The zero-point energy of springs on the complete bipartite graph of 2 + 4 sites

Each site has a position x and a momentum p = −i∂/∂x. Enclose the lowest eigenvalue E₀ of
  (a) 2H = Σ pᵢ² + x₁² + x₂² + x₃² + x₄² + x₅² + x₆² + 2(x₁ − x₃)² + 2(x₁ − x₄)² + 2(x₁ − x₅)² + 2(x₁ − x₆)² + 2(x₂ − x₃)² + 2(x₂ − x₄)² + 2(x₂ − x₅)² + 2(x₂ − x₆)²
  (b) 2H = Σ pᵢ² + x₁² + x₂² + 4x₃² + 4x₄² + 4x₅² + x₆² + 2(x₁ − x₃)² + 2(x₁ − x₄)² + 2(x₁ − x₅)² + 3(x₁ − x₆)² + 4(x₂ − x₃)² + 4(x₂ − x₄)² + 4(x₂ − x₅)² + 3(x₂ − x₆)²

Bounds are rounded outwards (lower ones down, upper ones up), and the rounded matrix W has its diagonal lowered where the proof needs it. Percentages come from the rounded numbers as printed.

(a) The potential is xᵀKx/2, with K = [[9, 0, −2, −2, −2, −2], [0, 9, −2, −2, −2, −2], [−2, −2, 5, 0, 0, 0], [−2, −2, 0, 5, 0, 0], [−2, −2, 0, 0, 5, 0], [−2, −2, 0, 0, 0, 5]]. Dropping the springs gives E₀ ≥ 3, and a product of Gaussians gives E₀ ≤ ½Σ√Kᵢᵢ = 3 + 2√5 ≤ 7.4722. The exact answer is ½ tr √K, so let W be a rounded, symmetric √K. With A = ∇ + Wx and R = K − W², 2H = A†·A + ΣWᵢᵢ + xᵀRx. If R is diagonally dominant then R ⪰ 0, and ½ tr W is a lower bound. The energy of the state exp(−xᵀWx/2) exceeds that by ¼ tr(RW⁻¹), which is at most (tr R)/(4w) if W ⪰ w > 0.

Keeping only the diagonal and the bonds, take W = [[2.6, 0, −0.4, −0.4, −0.4, −0.4], [0, 2.6, −0.4, −0.4, −0.4, −0.4], [−0.4, −0.4, 1.8, 0, 0, 0], [−0.4, −0.4, 0, 1.8, 0, 0], [−0.4, −0.4, 0, 0, 1.8, 0], [−0.4, −0.4, 0, 0, 0, 1.8]].
Then R = [[1.6, −0.64, −0.24, −0.24, −0.24, −0.24], [−0.64, 1.6, −0.24, −0.24, −0.24, −0.24], [−0.24, −0.24, 1.44, −0.32, −0.32, −0.32], [−0.24, −0.24, −0.32, 1.44, −0.32, −0.32], [−0.24, −0.24, −0.32, −0.32, 1.44, −0.32], [−0.24, −0.24, −0.32, −0.32, −0.32, 1.44]], whose diagonal dominates by 0, 0, 0, 0, 0, 0. So E₀ ≥ 6.2. Gershgorin's discs give w = 1, and E₀ ≤ 6.2 + 8.96/(4·1) = 8.44, which does not improve on the earlier upper bound.

Take W = [[2.8, −0.15, −0.45, −0.45, −0.45, −0.45], [−0.15, 2.8, −0.45, −0.45, −0.45, −0.45], [−0.45, −0.45, 2.1, −0.1, −0.1, −0.1], [−0.45, −0.45, −0.1, 2.1, −0.1, −0.1], [−0.45, −0.45, −0.1, −0.1, 2.1, −0.1], [−0.45, −0.45, −0.1, −0.1, −0.1, 2.1]].
Then R = [[0.3275, 0.03, 0.0025, 0.0025, 0.0025, 0.0025], [0.03, 0.3275, 0.0025, 0.0025, 0.0025, 0.0025], [0.0025, 0.0025, 0.155, −0.005, −0.005, −0.005], [0.0025, 0.0025, −0.005, 0.155, −0.005, −0.005], [0.0025, 0.0025, −0.005, −0.005, 0.155, −0.005], [0.0025, 0.0025, −0.005, −0.005, −0.005, 0.155]], whose diagonal dominates by 0.2875, 0.2875, 0.135, 0.135, 0.135, 0.135. So E₀ ≥ 7. Gershgorin's discs give w = 0.85, and E₀ ≤ 7 + 1.275/(4·0.85) = 7.375.

Hence 7 ≤ E₀ ≤ 7.375, a gap of 8.6% of the upper bound on what the springs add (7.375 − 3 = 4.375). Numerically (uncertified) E₀ ≈ 7.1569, so the upper bound has 58% of the slack.

(b) Now K = [[10, 0, −2, −2, −2, −3], [0, 16, −4, −4, −4, −3], [−2, −4, 10, 0, 0, 0], [−2, −4, 0, 10, 0, 0], [−2, −4, 0, 0, 10, 0], [−3, −3, 0, 0, 0, 7]]. Without springs, E₀ ≥ 9/2 = 4.5, and a product of Gaussians gives E₀ ≤ ½Σ√Kᵢᵢ = 2 + √7/2 + 2√10 ≤ 9.6475.

Keeping only the diagonal and the bonds, take W = [[2.7, 0, −0.4, −0.4, −0.4, −0.6], [0, 3.5, −0.6, −0.6, −0.6, −0.5], [−0.4, −0.6, 2.7, 0, 0, 0], [−0.4, −0.6, 0, 2.7, 0, 0], [−0.4, −0.6, 0, 0, 2.7, 0], [−0.6, −0.5, 0, 0, 0, 2.1]].
Then R = [[1.87, −1.02, 0.16, 0.16, 0.16, −0.12], [−1.02, 2.42, −0.28, −0.28, −0.28, −0.2], [0.16, −0.28, 2.19, −0.52, −0.52, −0.54], [0.16, −0.28, −0.52, 2.19, −0.52, −0.54], [0.16, −0.28, −0.52, −0.52, 2.19, −0.54], [−0.12, −0.2, −0.54, −0.54, −0.54, 1.98]], whose diagonal dominates by 0.25, 0.36, 0.17, 0.17, 0.17, 0.04. So E₀ ≥ 8.2. Gershgorin's discs give w = 0.9, and E₀ ≤ 8.2 + 12.84/(4·0.9) = 353/30 ≤ 11.7667, which does not improve on the earlier upper bound.

Take W = [[2.9, −0.15, −0.35, −0.35, −0.35, −0.55], [−0.15, 3.65, −0.6, −0.6, −0.6, −0.5], [−0.35, −0.6, 2.95, −0.1, −0.1, −0.1], [−0.35, −0.6, −0.1, 2.95, −0.1, −0.1], [−0.35, −0.6, −0.1, −0.1, 2.95, −0.1], [−0.55, −0.5, −0.1, −0.1, −0.1, 2.4]].
Then R = [[0.8975, 0.0775, −0.1675, −0.1675, −0.1675, −0.265], [0.0775, 1.325, −0.2625, −0.2625, −0.2625, −0.2375], [−0.1675, −0.2625, 0.785, 0.0875, 0.0875, 0.0225], [−0.1675, −0.2625, 0.0875, 0.785, 0.0875, 0.0225], [−0.1675, −0.2625, 0.0875, 0.0875, 0.785, 0.0225], [−0.265, −0.2375, 0.0225, 0.0225, 0.0225, 0.6575]], whose diagonal dominates by 0.0525, 0.2225, 0.1575, 0.1575, 0.1575, 0.0875. So E₀ ≥ 8.9. Gershgorin's discs give w = 1.05, and E₀ ≤ 8.9 + 5.235/(4·1.05) = 2841/280 ≤ 10.1465, which does not improve on the earlier upper bound.

Hence 8.9 ≤ E₀ ≤ 9.6475, a gap of 15% of the upper bound on what the springs add (9.6475 − 4.5 = 5.1475). Numerically E₀ ≈ 9.3148, so the lower bound has 55% of the slack.